Is there a gap in a weighted Motzkin chain?

Each site of an infinite chain has the states |0⟩, |u⟩, |d⟩, and H = Σhᵢ, where hᵢ acts on 2 consecutive sites as P₁ + P₂ + P₃ + P₄, with orthogonal projectors on
P₁: |0u⟩ − 2|u0⟩
P₂: 2|d0⟩ − |0d⟩
P₃: |00⟩ − 2|ud⟩
P₄: |du⟩
Bound Δ, the infimum of the positive spectrum over all finite defects and domain walls between zero-energy states.

All bounds are rounded outwards (lower ones down, upper ones up). The percentage width comes from the printed bounds, as does the percentage after “at least”, which is rounded down.

The moves conserve the count N(u) − N(d). Up to period 3, the repeating patterns on which no term acts are u and d.

Upper bounds. H maps a finite defect in such patterns only to other shapes and positions of it, and any positive level among these is at least Δ (z is the Bloch phase per step, tried at ±1). A search of hundreds of defects for low levels gave these examples:
- …ddd uuu… cannot move. On it H = 1.
- …uuu 0 uuu… only hops, in steps of 1. On it 5H = 5 − 2z − 2z⁻¹. At z = 1 this is 1/5.

On 3 sites, h₁+h₂ splits the strings on which it acts into connected classes:
000 0ud u0d ud0: [[2,−2,0,−2], [−2,5,−2,0], [0,−2,5,−2], [−2,0,−2,8]]/5, characteristic polynomial 625x⁴ − 2500x³ + 3125x² − 1250x + 36, eigenvalues 0.0312, 0.752, 1.25, 1.97
00u 0u0 u00 uud udu: [[2,−2,0,0,−2], [−2,5,−2,0,0], [0,−2,5,−2,0], [0,0,−2,4,0], [−2,0,0,0,9]]/5, characteristic polynomial (x − 1)(625x⁴ − 2500x³ + 3025x² − 1050x + 64), eigenvalues 0.0769, 0.445, 1, 1.55, …
00d 0d0 udd d00 dud: [[2,−2,−2,0,0], [−2,5,0,−2,0], [−2,0,4,0,0], [0,−2,0,5,−2], [0,0,0,−2,9]]/5, characteristic polynomial (x − 1)(625x⁴ − 2500x³ + 3025x² − 1050x + 4), eigenvalues 0.00385, 0.591, 1, 1.41, …
0uu u0u uu0 (and 1 more with this spectrum): [[1,−2,0], [−2,5,−2], [0,−2,4]]/5, eigenvalues 0, 3/5, 7/5
0du d0u du0: [[6,−2,0], [−2,5,−2], [0,−2,9]]/5, eigenvalues 3/5, 7/5, 2
duu (and 1 more with this spectrum): 1

A short certificate, checked exactly, is M = 0.1{h₁,h₂} + 0.4{h₂,h₃} + 0.5{h₃,h₄} + 0.2{h₁,h₃} + 0.8{h₂,h₄} + {h₁,h₄} + ΣᵢΣ_P aᵢ(P) Pᵢ ≥ 0, where h = ΣP:
projector | a₁, a₂, a₃, a₄ | 1 − Σa
P₁ | 0.05, 0.2, 0.42, 0.21 | 0.12
P₂ | 0.03, 0.29, 0.4, 0.16 | 0.12
P₃ | 0.18, 0.3, 0.23, 0.17 | 0.12
P₄ | 0.06, 0.1, 0.48, 0.24 | 0.12
The anticommutators have total weight 1 at each distance up to 3, as in H², and farther terms commute and have products ≥ 0. So the translates of M add up to at most H² − 0.12H, and Δ ≥ 0.12.

Lower bounds. Let εₘ be the least nonzero level of m consecutive terms with open ends. Terms more than 1 apart commute, so their products are ≥ 0, and ‖h‖ ≤ 1. Squaring the block and adding its translates, as Knabe did, then gives Δ ≥ (mεₘ − 1)/(m − 1), which no length below makes positive. More flexibly, a semidefinite program makes Σᵢⱼhᵢhⱼ/(m − |i − j|) − γΣhᵢ/m + Y⊗1 − 1⊗Y ≥ 0 on the block, where Y acts on the excited states of m − 1 terms, within each class of strings that they connect. Over all translates Y cancels and only distant products are missing, so H² ≥ γH and Δ ≥ γ.
m | largest matrix | εₘ ≥ | in the class of | unknowns in Y | γ | seconds
2 | 5 | 0.00385 | 00d | 4 | fails (≈ −0.93) | 0.03
3 | 12 | 0.00391 | 00dd | 54 | 0.199999 | 0.08
4 | 30 | 0.00388 | 00ddd | – | not run | 0.02
5 | 76 | 0.00387 | 00dddd | – | not run | 0.05
6 | 196 | 0.00387 | 00ddddd | – | not run | 0.3

What mattered at m = 3. Each version of that inequality is limited by a worst block state (uncertified), whose products at distance 0, 1, … add up to about the best γ, in units of its energy. With Y = 0 it has 47, 50, 3% of its energy on successive terms, whereas Y forces equal shares.
version | % of its energy in the leading parts of h | products by distance | γ
Y = 0 | P₃: 49, P₄: 39, P₂: 12 | 1.000, −1.496, 0.009 | none
no products beyond distance 1 | P₂: 55, P₃: 17, P₄: 17, P₁: 11 | 1.000, −0.863 | 0.137
full | P₂: 60, P₁: 40 | 1.000, −0.800, ≈0 | 0.199999

So 0.199999 ≤ Δ ≤ 1/5, a width of under 0.001% of the upper bound. The level ε₆ ≤ 0.00388, with 47, 50, 3, <1, ≈0, ≈0% of its energy on successive terms, lies at least 98% below Δ: the ends put it inside the bulk gap.